Zero-point isotope shift between ⁸⁵Rb³¹P and ⁸⁷Rb³¹P

The ³Σ⁻ state of ⁸⁵Rb³¹P, not rotating and with electron spin ignored, is modelled in cm⁻¹ on the whole line by

H = −0.7133719 d²/dx² + V, V = 11160y² − 500y³ + 400y⁴ − 200y⁵, y = 1 − e⁻ˣ < 1.

Here x = 0.98(r − 3.205) for a bond length r in Å, and the reduced mass 22.69513 u gives the kinetic coefficient K = 0.7133719. V was fitted to CCSD(T)/def2-TZVPP energies from 2.90 to 3.75 Å (rms error 0.5 cm⁻¹ about its unrounded minimum) and made to keep a single well outside that range; the rounded numbers define H.

For ⁸⁷Rb³¹P (reduced mass 22.8354 u) V is the same and K = 0.7089899. With E(K) the lowest eigenvalue, bound Δ = E(0.7133719) − E(0.7089899), and the rms spread of r in ⁸⁵Rb³¹P. All claims are about this model, not about experiment.

Bounds, including derived ones and any figure marked "at least", are rounded outwards (lower ones down, upper ones up). Percentages of Δ come from the printed bounds, and ⟨V⟩ is the printed upper bound less the kinetic energy.

Sturm's theorem gives V ≥ 10860y², a Morse curve, so at each K used below

E(K) ≥ √(10860K) − K/4.

This is 87.83 for ⁸⁵Rb³¹P and 87.57 for ⁸⁷Rb³¹P. The state exp(−px − be⁻ˣ) has kinetic energy Kp/2. For ⁸⁵Rb³¹P, p = 124.57 and b = 125.1 give 44.432369 and ⟨V⟩ ≈ 44.625400, so E ≤ 89.057769, with energy variance 0.1109. For ⁸⁷Rb³¹P, p = 124.97 and b = 125.5 give 44.301234 and ⟨V⟩ ≈ 44.483101, so E ≤ 88.784335, with energy variance 0.1083. From V ≥ 10800y², the next levels are at least 261.7 and 260.9. Temple's inequality subtracts 0.1109/172.64 and 0.1083/172.12, leaving the lower bounds 89.057125 and 88.783705.

Subtracting gives −1.0 ≤ Δ ≤ 1.5 with the Morse bound, which does not even fix the sign. But H is linear in K, so E(K) is concave, and the slope Δ/0.004382 lies between those of chords reaching a distance h further out on either side, to fictitious masses. Errors in E are then multiplied by 0.004382/h, while curvature costs more as h grows. With h = 0.4, the Morse formula gives E(1.1133719) ≥ 109.68 and E(0.3089899) ≥ 57.85, so

(109.68 − 89.057769)/0.4 ≤ Δ/0.004382 ≤ (88.784335 − 57.85)/0.4, or 0.22 ≤ Δ ≤ 0.34.

The table repeats this with three grades of bound on E, each also calculated at the fictitious masses. The last multiplies the trial state by a sextic in y (4 ms per mass), which gives [89.0575625, 89.0575626] and [88.7841318, 88.7841319] for the two real ones.

Δ from | Morse | Temple | Temple, 7 functions
subtraction | [−1.0, 1.5] | [0.2727, 0.2741] | [0.2734306, 0.2734308]
h = 0.4 | [0.22, 0.34] | [0.242, 0.331] | [0.242, 0.331]
h = 0.1 | [0.20, 0.34] | [0.263, 0.285] | [0.264, 0.285]
h = 0.03 | [0.08, 0.46] | [0.2700, 0.2770] | [0.2701, 0.2769]
h = 0.007 | [−0.5, 1.1] | [0.2719, 0.2750] | [0.2723, 0.2746]
h = 0.001 | [−6, 6] | [0.2700, 0.2767] | [0.2729, 0.2740]

With the Morse bound, chords at h = 0.4 narrow the width from 914% of Δ to 44%. With Temple's, subtraction (0.51% of Δ) beats the best chords (1.1%, at h = 0.007). With 7 functions, subtraction (7.3×10⁻⁵% of Δ) beats the best chords (0.40%, at h = 0.001). The table's best ends give 0.2734306 ≤ Δ ≤ 0.2734308 cm⁻¹. The harmonic rule √11160·(√0.7133719 − √0.7089899) = 0.2744637 is too high by at least 0.0010; less the Morse term 0.004382/4 it is 0.2733682, too low by at least 6.2×10⁻⁵.

The slope dE/dK is ⟨−d²/dx²⟩. Chords to K = 0.7133719 ± 0.0007, with 11 functions, put it between 62.286 and 62.318, so Heisenberg's inequality gives Var x ≥ 1/(4·62.318). In the other direction, the sum rule Σₙ(Eₙ − E₀)|x₀ₙ|² = 0.7133719 gives Var x ≤ 0.7133719/(E₁ − E₀). From V ≥ 10860y², E₂ ≥ 435, and Lehmann's method with 10 functions proves E₁ − E₀ ≥ 176.999. Dividing by the scale 0.98 Å⁻¹, the rms spread of r in ⁸⁵Rb³¹P lies in [6.463, 6.479] pm. A grid solution has 6.471 pm, with 0.44% of the sum rule beyond n = 1 (both uncertified). The harmonic value 6.4517 pm is too low by at least 0.011 pm.

Gaps and ratios use the printed bounds unless stated. Intermediate decimals and uncertified values are each rounded from full precision.